Young-diagram inequalities for the SU(3) chain of linked tetrahedra

For each n ∈ ℤ, the sites aₙ, bₙ, cₙ and dₙ have three states (colours), P swaps two sites, and

H = Σₙ [P(aₙ, bₙ) + P(aₙ, cₙ) + P(aₙ, dₙ) + P(bₙ, cₙ) + P(bₙ, dₙ) + P(cₙ, dₙ) + P(dₙ, aₙ₊₁)].

Bound the ground-state energy per cell, e, in exact rationals.

Bounds and percentage ranges are rounded outwards (lower ends down, upper ends up), but values after ≈ are rounded to the nearest. The gap and percentages come from the printed bounds.

Averaged over n, let x = ⟨P(aₙ, bₙ) + P(aₙ, cₙ) + P(bₙ, dₙ) + P(cₙ, dₙ)⟩/4, y = ⟨P(aₙ, dₙ)⟩, z = ⟨P(bₙ, cₙ)⟩ and u = ⟨P(dₙ, aₙ₊₁)⟩, so that e = 4x + y + z + u. A block here is two groups of sites, with one coupling inside each and one between them. The sum P(A) of all swaps in a group equals Σ(column − row) over the boxes of its Young diagram, which has at most three rows and is written by row lengths. The swaps across are P(A; B) = P(A ∪ B) − P(A) − P(B), and α⊗β → γ gives the diagrams of A, B and A ∪ B. A block's lowest level, averaged over its images under the lattice's symmetries, is a linear inequality on the means, and a linear program combines these.

Single bonds give x ≥ −1, y ≥ −1, z ≥ −1 and u ≥ −1, so e ≥ −4 − 1 − 1 − 1 = −7. Such blocks of three gain nothing in x, y, z and u alone.

Blocks of four sites:
- P(a₁, b₁, c₁, d₁) is least in [211], at −1 − 2 + 1 = −2, so 4x + y + z ≥ −2 (the last optimum had −6).
Then e = (4x + y + z) + u ≥ −2 − 1 = −3. An optimal point is x = 0, y = −1, z = −1, u = −1. Such blocks of five or six gain nothing in x, y, z and u alone.

All two-group blocks of up to six among seven consecutive sites (ordered a₁, b₁, c₁, d₁, a₂, …), with 11 unknowns, stay at −3.

From above, take products of antisymmetrized blocks. A swap is −1 inside one, and between blocks its mean is the chance of equal colours. Periods of 1, 2 and 3 cells were searched.
- Single sites, repeated every cell: give colour 1 to a₁, colour 2 to b₁, d₁ and colour 3 to c₁. Then x = (3×0 + 1)/4 = 1/4, y = 0, z = 0 and u = 0, so e ≤ 1.
- Pairs, repeated every cell: antisymmetrize a₁b₁ in colours {1, 2} and c₁d₁ in colours {1, 3}. Then x = (−2×1 + 2×1/4)/4 = −3/8, y = 1/4, z = 1/4 and u = 1/4, so e ≤ −3/4 = −0.75.
- Up to three sites, repeated every two cells: antisymmetrize a₁b₁c₁ in a singlet, d₁a₂ in colours {1, 2} and b₂c₂d₂ in a singlet. Then x = (−4×1 + 4×1/3)/8 = −1/3, y = 1/3, z = −1 and u = (−1 + 1/3)/2 = −1/3, so e ≤ −7/3 ≈ −2.3333.

Numerically, weighted clusters of 9 sites certify e ≥ −2.539 (0.5 s for the best cluster tried), and a matrix-product state of bond dimension 32 certifies e ≤ −2.447 (5 s). The gap between the rational bounds −3 and −7/3 is 0.667, about 14% of the best upper bound's depth below the infinite-temperature energy of 7/3. By the numerical bounds, the rational lower bound's own error is 69 to 83% of that gap.

The matrix-product state has x = −0.3606, y = 0.5738, z = −0.9998 and u = −0.5789 (uncertified). Its excess over −3 is the sum of each inequality's slack times its multiplier:

inequality | slack | multiplier | product
4x + y + z ≥ −2 | 0.1316 | 1 | 0.1316
u ≥ −1 | 0.4211 | 1 | 0.4211

These products, from the rounded means, add up to 0.5527.